Rotational levels of ⁷Li⁹Be⁻ up to J = 20

For the ¹Σ⁺ state of ⁷Li⁹Be⁻, let ρ = r/(2.926 Å) > 0 be the scaled bond length and z = 1 − 1/ρ. At rotational quantum number J, in cm⁻¹,

H_J = 0.4991(−d²/dρ² + J(J + 1)/ρ²) + V, V = 21420z² − 26900z³ − 14300z⁴ + 1500z⁵ + 200000z⁶.

The constant B = 0.4991 belongs to the reduced mass 3.9449 u. V was fitted to CCSD(T)/def2-TZVPPD energies from 2.46 to 3.77 Å (rms error 0.5 cm⁻¹ about its unrounded minimum) and made to keep a single well outside that range; the rounded numbers define H_J.

Bound the lowest eigenvalue E(J) for J ≤ 20, and the rotational constant B₀ = 0.4991⟨1/ρ²⟩ of the J = 0 state. All claims are about this model, not about experiment.

Bounds, including the coefficients of linear ones, the range of B₀'s percentage change and any figure marked "at least", are rounded outwards (lower ones down, upper ones up). Gaps and percentages come from the printed numbers.

By Sturm's theorem V ≥ 13380(z − 0.00093)² − 0.04 for all z < 1. The right side is Kratzer's potential, 13380/ρ² − 26735.11/ρ + 13355.08. Its 1/ρ² term joins the centrifugal one, leaving a Coulomb problem at any J. With g = 13380/0.4991 = 26808.2549 and n = ½ + √(g + (J + ½)²),

E(J) ≥ 13380·0.99907²·(1 − g/n²) − 0.04.

At J = 0, n = 164.233029 and E ≥ 81.2; at J = 20, n = 165.510620 and E ≥ 285.4. The curve 13400(z − 0.002)² − 1, also under V and with its own g = 26848.3270, gives a lower bound β on the next level when n is raised by 1.

Trial functions ρ^p exp(−bρ) have rational moments. For J = 0 take p = 205.95 and b = 204, so that (411.9 − k)⟨zᵏ⁺¹⟩ = (3.9 − 2k)⟨zᵏ⟩ + k⟨zᵏ⁻¹⟩ and ⟨z⟩ = 0.00947, ⟨z²⟩ = 0.0024775, ⟨z³⟩ = 4.559×10⁻⁵, ⟨z⁴⟩ = 1.79×10⁻⁵, ⟨z⁵⟩ = 2.67×10⁻⁷ and ⟨z⁶⟩ = 2.16×10⁻⁷. The kinetic energy is 0.4991·204²/410.9 = 50.549 and ⟨V⟩ = 53.067 − 1.226 − 0.257 + 0.0004 + 0.043. The sum ε, rounded up below, is an upper bound, and with the variance σ² Temple's lower bound is ε − σ²/(β − ε).

J | Kratzer's bound | p | b | ε | σ² | β | Temple's bound
0 | 81.2 | 205.95 | 204 | 102.18 | 62.4 | 240.1 | 101.72
5 | 96.0 | 205.1 | 203 | 116.90 | 63.9 | 254.6 | 116.42
10 | 135.3 | 204.5 | 202 | 156.04 | 64.0 | 293.1 | 155.56
15 | 198.6 | 204.1 | 201 | 219.32 | 62.9 | 355.2 | 218.85
20 | 285.4 | 203 | 199 | 306.28 | 62.6 | 440.2 | 305.80

At J = 20 the gap between the bounds, relative to the rotational energy 204.1, is 10% with Kratzer's curve (200 ms) and 0.24% with Temple's (60 ms, given β). Mixing in the powers ρ^(p−2) to ρ^(p+2) gives [306.1683, 306.1695], or 0.00059% (6 ms, given β, p and b), and with ρ^(p−4) to ρ^(p+4) the gap is 1.5×10⁻⁶% (7 ms). Those nine functions give 102.075843 ≤ E(0) ≤ 102.075846, 116.791974 ≤ E(5) ≤ 116.791976, 155.931417 ≤ E(10) ≤ 155.931419, 219.211137 ≤ E(15) ≤ 219.211140 and 306.169347 ≤ E(20) ≤ 306.169350.

H_J is linear in λ = J(J + 1), so E is a minimum of linear functions and concave in λ. It lies above the chord from λ = 0 to 420, and below the line given by the J = 0 trial function, whose ⟨1/ρ²⟩ is 408²/(411.9·410.9). For all 21 values of J at once,

102.075 + 0.485936λ ≤ E(J) ≤ 102.18 + 0.490886λ.

At J = 10 (λ = 110) this reads 155.52796 ≤ E ≤ 156.17746. The chord loses 0.40 there, against 21 for Kratzer's curve.

B₀ is the slope at λ = 0, so it lies between the slopes of the chords on either side. The operator is just as well defined for the unphysical λ = ±¼. Thirteen functions give E ≥ 101.95312169 at λ = −¼, E ≤ 102.07584505 at 0 and E ≥ 102.19856693 at ¼, so 0.4908875 ≤ B₀ ≤ 0.4908935. Zero-point motion thus changes the rotational constant of ⁷Li⁹Be⁻ by −1.646% to −1.644%. Dunham's first-order estimate, with ω = 2√(0.4991·21420) and a₁ = −26900/21420 − 2, is B + 3B²(1 + a₁)/ω = 0.4909479, too high by at least 5.4×10⁻⁵.

Concavity also makes the rigid rotor E(0) + B₀λ an upper bound. Its certified excess, beside the usual centrifugal estimate (0.4991²/21420)λ², is:

J | excess | estimate
5 | [0.01049, 0.01068] | 0.0104664
10 | [0.14204, 0.14272] | 0.14072
15 | [0.6777, 0.6792] | 0.66985
20 | [2.0792, 2.0818] | 2.0514

At J = 20 the estimate is too low by at least 0.027.

Gaps and ratios use the printed bounds unless stated. Intermediate decimals and uncertified values are each rounded from full precision.